Exactly solvable pieces for the mixed-spin (1, 3/2) Heisenberg model on the square-kagome lattice with centred octagons, J = (1, 1, 1, 1)

Spins 1 (A and B sites) and 3/2 (C sites) sit on the infinite square-kagome lattice with centred octagons. Its 2D cell has seven sites (A, B1, B2, C1 to C4), and C2(0,1) is C2 shifted by (0,1) cells. Each cell's 20 bonds form four symmetry classes:
class 1, J₁ = 1: B1–C1, B1–C2, B1–C3, B1–C4, B2–C1, B2–C2(0,1), B2–C3(1,0), B2–C4(1,1) (making a connected net)
class 2, J₂ = 1: C1–C2(0,1), C1–C3, C2–C4, C3–C4(0,1) (making squares)
class 3, J₃ = 1: A–B1, A–B1(1,0), A–B2, A–B2(0,−1) (spokes, making a connected net)
class 4, J₄ = 1: A–C1, A–C2, A–C3(1,0), A–C4(1,0) (spokes, making four-arm stars)
H = Σ J Sᵢ·Sⱼ counts each bond once, with ħ = 1. Bound the ground-state energy per site, e.

Decimal bounds are rounded outwards (lower ones down, upper ones up). Gaps and percentages come from the printed numbers.

Let cₖ be the mean of ⟨S·S⟩ over class k. The classes have 8/7, 4/7, 4/7 and 4/7 bonds per site, so e = (8/7)c₁ + (4/7)c₂ + (4/7)c₃ + (4/7)c₄. An operator inequality on a small piece, averaged over its symmetry copies, constrains c₁, c₂, c₃ and c₄ in any state. Minimizing e under such constraints gives a lower bound. A piece's sites are numbered as listed, and a sum of spins shares its letter with its quantum number.

Single bonds allow −5/2 ≤ c₁, c₄ ≤ 3/2 for spins 1 and 3/2, −15/4 ≤ c₂ ≤ 9/4 for spins 3/2 and 3/2 and −2 ≤ c₃ ≤ 1 for spins 1 and 1, so e ≥ −53/7, with the optimum c = (−5/2, −15/4, −2, −5/2).

Stars.
(a) On the five-arm star {C1, A, B1, B2, C3, C2(0,1)}, K = S₂+…+S₆ and T = S₁+K give S₁·K = (1/2)T(T+1) − (1/2)K(K+1) − 15/8, with minimum −21/2 at (K, T) = (6, 9/2) (next −9 at (5, 7/2), then −15/2 at (4, 5/2)). Its bonds 1–3, 1–4 (class 1), 1–5, 1–6 (class 2) and 1–2 (class 4) give 2c₁ + 2c₂ + c₄ ≥ −21/2, which the last optimum's −15 violates.
(b) On the six-arm star {B1, A, A(−1,0), C1, C2, C3, C4}, K = S₂+…+S₇ and T = S₁+K give S₁·K = (1/2)T(T+1) − (1/2)K(K+1) − 1, with minimum −9 at (K, T) = (8, 7) (next −8 at (7, 6), then −7 at (6, 5)). Its bonds 1–4, 1–5, 1–6, 1–7 (class 1) and 1–2, 1–3 (class 3) give 4c₁ + 2c₃ ≥ −9, which the last optimum's −14 violates.
(c) On the eight-arm star {A, B1, B2, B1(1,0), B2(0,−1), C1, C2, C3(1,0), C4(1,0)}, K = S₂+…+S₉ and T = S₁+K give S₁·K = (1/2)T(T+1) − (1/2)K(K+1) − 1, with minimum −11 at (K, T) = (10, 9) (next −10 at (9, 8), then −9 at (8, 7)). Its bonds 1–2, 1–3, 1–4, 1–5 (class 3) and 1–6, 1–7, 1–8, 1–9 (class 4) give 4c₃ + 4c₄ ≥ −11, which the last optimum's −18 violates.
By (a), (b) and (c), e = (2/7)(2c₁ + 2c₂ + c₄) + (1/7)(4c₁ + 2c₃) + (1/14)(4c₃ + 4c₄) ≥ −3 − 9/7 − 11/14 = −71/14, now at c = (−7/4, −21/8, −1, −7/4).

Simplices.
(d) On the triangle {B1, C1, C3}, T = S₁+S₂+S₃ gives S₁·S₂ + S₁·S₃ + S₂·S₃ = (1/2)T(T+1) − 19/4, with minimum −19/4 at T = 0 (next −15/4 at 1, then −7/4 at 2). Its bonds 1–2, 1–3 (class 1) and 2–3 (class 2) give 2c₁ + c₂ ≥ −19/4, which the last optimum's −49/8 violates.
(e) On the triangle {A, B2, C1}, T = S₁+S₂+S₃ gives S₁·S₂ + S₁·S₃ + S₂·S₃ = (1/2)T(T+1) − 31/8, with minimum −7/2 at T = 1/2 (next −2 at 3/2, then 1/2 at 5/2). Its bonds 2–3 (class 1), 1–2 (class 3) and 1–3 (class 4) give c₁ + c₃ + c₄ ≥ −7/2, which the last optimum's −9/2 violates.
The new optimum also rests on a piece of an earlier kind.
(f) On the two-arm star {C1, C3, C2(0,1)}, K = S₂+S₃ and T = S₁+K give S₁·K = (1/2)T(T+1) − (1/2)K(K+1) − 15/8, with minimum −6 at (K, T) = (3, 3/2) (next −9/2 at (2, 1/2), then −7/2 at (3, 5/2)). Its two bonds of class 2 give 2c₂ ≥ −6, which the last optimum's −21/4 satisfies.
By (f), (d) and (e), e = (1/7)(2c₂) + (2/7)(2c₁ + c₂) + (4/7)(c₁ + c₃ + c₄) ≥ −6/7 − 19/14 − 2 = −59/14, now at c = (−7/8, −3, −5/4, −11/8).

Complete multipartite pieces gain nothing, as c = (−7/8, −3, −9/8, −3/2) has the same energy and satisfies the earlier ones and all 5 inequalities kept for these pieces, which aren't listed here.

Pieces with weighted inner bonds.
(g) On the bow tie {C1, B1, C3, B2, C2(0,1)}, K = S₂+S₃, L = S₄+S₅, M = K+L and T = S₁+M give 5S₁·M + 3S₄·S₅ + 3S₂·S₃ = (5/2)T(T+1) − (5/2)M(M+1) + (3/2)L(L+1) + (3/2)K(K+1) − 213/8, with minimum −36 at (K, L, M, T) = (3/2, 3/2, 3, 3/2), (3/2, 5/2, 4, 5/2) and (5/2, 5/2, 5, 7/2) (next −33 at (1/2, 3/2, 2, 1/2) and (1/2, 5/2, 3, 3/2)), up to swapping like groups of sites. Its bonds 1–2, 1–4, 2–3, 4–5 (class 1) and 1–3, 1–5 (class 2), counted with their weights, give 16c₁ + 10c₂ ≥ −36, which the last optimum's −44 violates.
(h) On the four-triangle windmill {A, B1, C1, B2, C3(1,0), B1(1,0), C4(1,0), B2(0,−1), C2}, K = S₂+S₃, L = S₄+S₅, M = S₆+S₇, N = S₈+S₉, P = K+L+M+N and T = S₁+P give 5S₁·P + 2S₈·S₉ + 2S₆·S₇ + 2S₄·S₅ + 2S₂·S₃ = (5/2)T(T+1) − (5/2)P(P+1) + N(N+1) + M(M+1) + L(L+1) + K(K+1) − 28, with minimum −43 at (K, L, M, N, P, T) = (3/2, 3/2, 3/2, 3/2, 6, 5), (3/2, 3/2, 3/2, 5/2, 7, 6), (3/2, 3/2, 5/2, 5/2, 8, 7), (3/2, 5/2, 5/2, 5/2, 9, 8) and (5/2, 5/2, 5/2, 5/2, 10, 9) (next −41), up to swapping like groups of sites. Its four class-1, four class-3 and four class-4 bonds, counted with their weights, give 8c₁ + 20c₃ + 20c₄ ≥ −43, which the last optimum's −119/2 violates.
By (g) and (h), e = (2/35)(16c₁ + 10c₂) + (1/35)(8c₁ + 20c₃ + 20c₄) ≥ −72/35 − 43/35 = −23/7, now at c = (−43/48, −13/6, −7/24, −3/2).

Trial states give upper bounds.
Point the spins in a plane, with A at 0°, B1 at 90°, B2 at 90°, C1 at 210°, C2 at 180°, C3 at 0°, C4 at 330°, and turn them by 180° and 180° per cell along the two axes. Then c₁ = (3/4)cos 90° + (3/4)cos 120°, c₂ = (9/4)cos 150°, c₃ = cos 90° and c₄ = (3/4)cos 150° + (3/4)cos 180°, so e ≤ −2.3417.
Put C1 and C2 down and A, B1, B2, C3 and C4 up, reversing with each step along the first or second axis. Then 4 of 8, 4 of 4, 2 of 4 and 4 of 4 bonds are antiparallel, so c = (0, −9/4, 0, −3/2) and e ≤ −15/7 < −2.1428.
On each antiparallel bond, with i up and j down, now apply exp(−2iθ SˣᵢSʸⱼ), and write s = sin θ, u = cos θ. These gates commute, and a partner of spin S shortens a site's mean spin by u^(2S). Summing 2S over a site's partners gives m = 16 (A), 8 (B1, B2, C4), 12 (C1) and 10 (C2, C3). With g = uᵐ⁻¹, a gated bond's ⟨S·S⟩ is multiplied by gᵢgⱼ + s(gᵢ + gⱼ), and any other's by u^(2S) for each partner that its ends don't share:
  c₁ = (3/8)u⁶ + (3/8)u⁸ − (3/8)u¹⁶ − (3/8)u¹⁸ − (3/4)su⁷ − (3/8)su⁹ − (3/8)su¹¹
  c₂ = −(9/8)u¹⁶ − (9/8)u²⁰ − (9/8)su⁷ − (9/4)su⁹ − (9/8)su¹¹
  c₃ = (1/2)u¹² − (1/2)u²² − (1/2)su⁷ − (1/2)su¹⁵
  c₄ = −(3/8)u²² − (3/4)u²⁴ − (3/8)u²⁶ − (3/8)su⁷ − (3/4)su⁹ − (3/8)su¹¹ − (3/2)su¹⁵
At s = 0.11, c ≈ (−0.1142, −2.4853, −0.0755, −1.6030) and e ≤ −2.5098.
Or isolate the two-arm star {A, B1, B2} and the square {C1, C4(0,1), C3, C2(0,1)}, repeated in every cell. Rotation-averaged ground states make all other bonds vanish. On {A, B1, B2}, K = S₂+S₃ and T = S₁+K give S₁·K = (1/2)T(T+1) − (1/2)K(K+1) − 1, with minimum −3 at (K, T) = (2, 1). On {C1, C4(0,1), C3, C2(0,1)}, K = S₁+S₂, L = S₃+S₄ and T = K+L give K·L = (1/2)T(T+1) − (1/2)L(L+1) − (1/2)K(K+1), with minimum −12 at (K, L, T) = (3, 3, 0). So e ≤ (−3 − 12)/7 = −15/7 < −2.1428.

Each row keeps the pieces above it, except in the last column. Gaps run from the exact fractions above to the −2.5098 of the gated state, relative to its magnitude.
pieces added | inequalities kept for these pieces (the strongest for each left side) | e ≥ | gap | e ≥ from these and single bonds
single bonds | 8 | −7.5715 | 202% | −7.5715
stars | 24 | −5.0715 | 102% | −5.0715
simplices | 2 | −4.2143 | 68% | −4.4286
complete multipartite pieces | 5 | −4.2143 | 68% | −5.1429
pieces with weighted inner bonds | 206 | −3.2858 | 31% | −3.2858
The last column also rests on:
  2c₁ + 2c₄ ≥ −8, from equal weights on the square {A, B1, C1, C2} (opposite corners first)
  4c₂ ≥ −12, from equal weights on the square {C1, C4(0,1), C3, C2(0,1)} (opposite corners first)
  2c₁ + 2c₃ + c₄ ≥ −11/2, from equal weights on the braced square {A, C1, B1, B2}
  for simplices, e = (2/7)c₂ + (2/7)(2c₁ + c₂) + (4/7)(c₁ + c₃ + c₄) ≥ −15/14 − 19/14 − 2 = −31/7
  for complete multipartite pieces, e = (2/7)c₁ + (1/7)(2c₁ + 2c₄) + (1/7)(4c₂) + (2/7)(2c₁ + 2c₃ + c₄) ≥ −5/7 − 8/7 − 12/7 − 11/7 = −36/7
Of the inequalities kept in all rows together, 226 aren't printed above, as no bound in the table needs them.

So −3.2858 ≤ e ≤ −2.5098. The gated state leaves slack 9.3198 in (g) and 8.5164 in (h). Multiplied by 2/35 and 1/35, that is 69% and 31% of the gap of 0.7760. With e ≤ −2.5098, single bonds and the lettered inequalities force c₁ ≤ 0.474; −3.000 ≤ c₂ ≤ 1.608.